Barta's bound for the XXZ model on a polyhedron of 16 triangles and 4 hexagons

For 18 spins 1/2, H = Σ (−SᵢˣSⱼˣ − SᵢʸSⱼʸ − 0.5 SᵢᶻSⱼᶻ) over 36 bonds: the path 1–2–…–18, 1–3, 1–10, 1–17, 2–4, 2–17, 3–10, 4–6, 5–7, 5–8, 6–15, 7–15, 8–12, 9–11, 9–12, 11–13, 13–18, 14–16, 14–18, 16–18. Bound the lowest energy E with total Sᶻ = 0, and the step from E to the lowest energy with Sᶻ = 1.

Bounds are rounded outwards (lower ones down, upper ones up) unless marked “about”, and the stars' minima are rounded down. Errors and the step's range come from the printed bounds.

Every exchange element is −1/2, though the graph has odd loops, so E ≥ min Hψ/ψ for any ψ > 0 on the 48,620 configurations with 9 spins down. If a counts antiparallel bonds, ψ = 1 has Hψ/ψ = −4.5 − 0.25a. As a is at most 24 and averages 36×2×9×9/(18×17) = 324/17, −10.5 ≤ E ≤ −9.264.

Take ψ = tᵃ with t = 1.05. Exchanging an antiparallel bond's spins adds −½t^(the change in a) to the diagonal energy. The worst configuration at each a:
a | configurations | down spins of the worst | Hψ/ψ
24 | 2968 | {1,2,4,5,7,9,11,14,16} | 1.5 − ½(12 + 12t⁻²) ≥ −9.943
22 | 9192 | {1,2,3,6,8,9,13,14,15} | 1 − ½(5t² + 10 + 7t⁻²) ≥ −9.931
20 | 14,316 | {1,2,3,7,8,9,13,14,15} | 0.5 − ½(11t² + 6 + 3t⁻²) ≥ −9.925
18 | 11,640 | {1,2,3,7,8,12,13,14,15} | −½(18t²) ≥ −9.923
16 | 6684 | {1,3,6,7,10,11,13,14,15} | −0.5 − ½(4t⁴ + 12t²) ≥ −9.547
14 | 2568 | {1,3…7,10,11,13} | −1 − ½(4t⁴ + 8t² + 2) ≥ −8.842
12 | 1000 | {2,4…8,11,12,13} | −1.5 − ½(6t⁴ + 4t² + 2) ≥ −8.352
10 | 216 | {1…5,7,8,9,10} | −2 − ½(5t⁴ + 4t² + 1) ≥ −7.744
8 | 36 | {4…9,11,12,13} | −2.5 − ½(8t⁴) ≥ −7.363
So E ≥ −9.943. Raising t worsens the row a = 20, and lowering it a = 24. Numerically, those values of a hold 32% and 14% of the true state's weight.

For comparison, a star of d bonds with Sᶻ = m has its lowest level at −Δ/4 − ½√((d+1)²/4 + (Δ² − 1)m²) if |m| ≤ (d − 1)/2, where Δ = −0.5 is the zz coupling. Its polarized states, at Δd/4, lie higher. H is half the sum of the stars of 4 bonds around every site, with the minima 0.125 − ½√(2.5² − 0.75×0.5²), so E ≥ ½(−18×1.107) = −9.963.

The eigenvector certifies −9.48679 ≤ E ≤ −9.48678. Barta's and Rayleigh's bounds, each optimized, with parameters counted after symmetry and errors relative to that upper end:
  tᵃ (1 parameter, 0.1 s): −9.936 (4.7%) and −9.443 (0.46%)
  a factor per bond (2 parameters, 0.1 s): −9.936 (4.7%) and −9.448 (0.41%)
  + pairs at distance 2 (6 parameters, 0.2 s): −9.648 (1.7%) and −9.4851 (0.018%)
  + all pairs (9 parameters, 0.3 s): −9.529 (0.45%) and −9.48673 (<0.001%)
Rayleigh's best t is about 1.100, and at its unrounded value Barta's bound is about −10.9.

With 8 spins down, such functions give [−9.471, −9.42271]. So by them alone the step lies between −9.471 + 9.48673 = 0.01573 and −9.42271 + 9.529 = 0.10629. That sector's eigenvector certifies [−9.42281, −9.42280], and the two eigenvectors narrow the difference to [0.06397, 0.06399].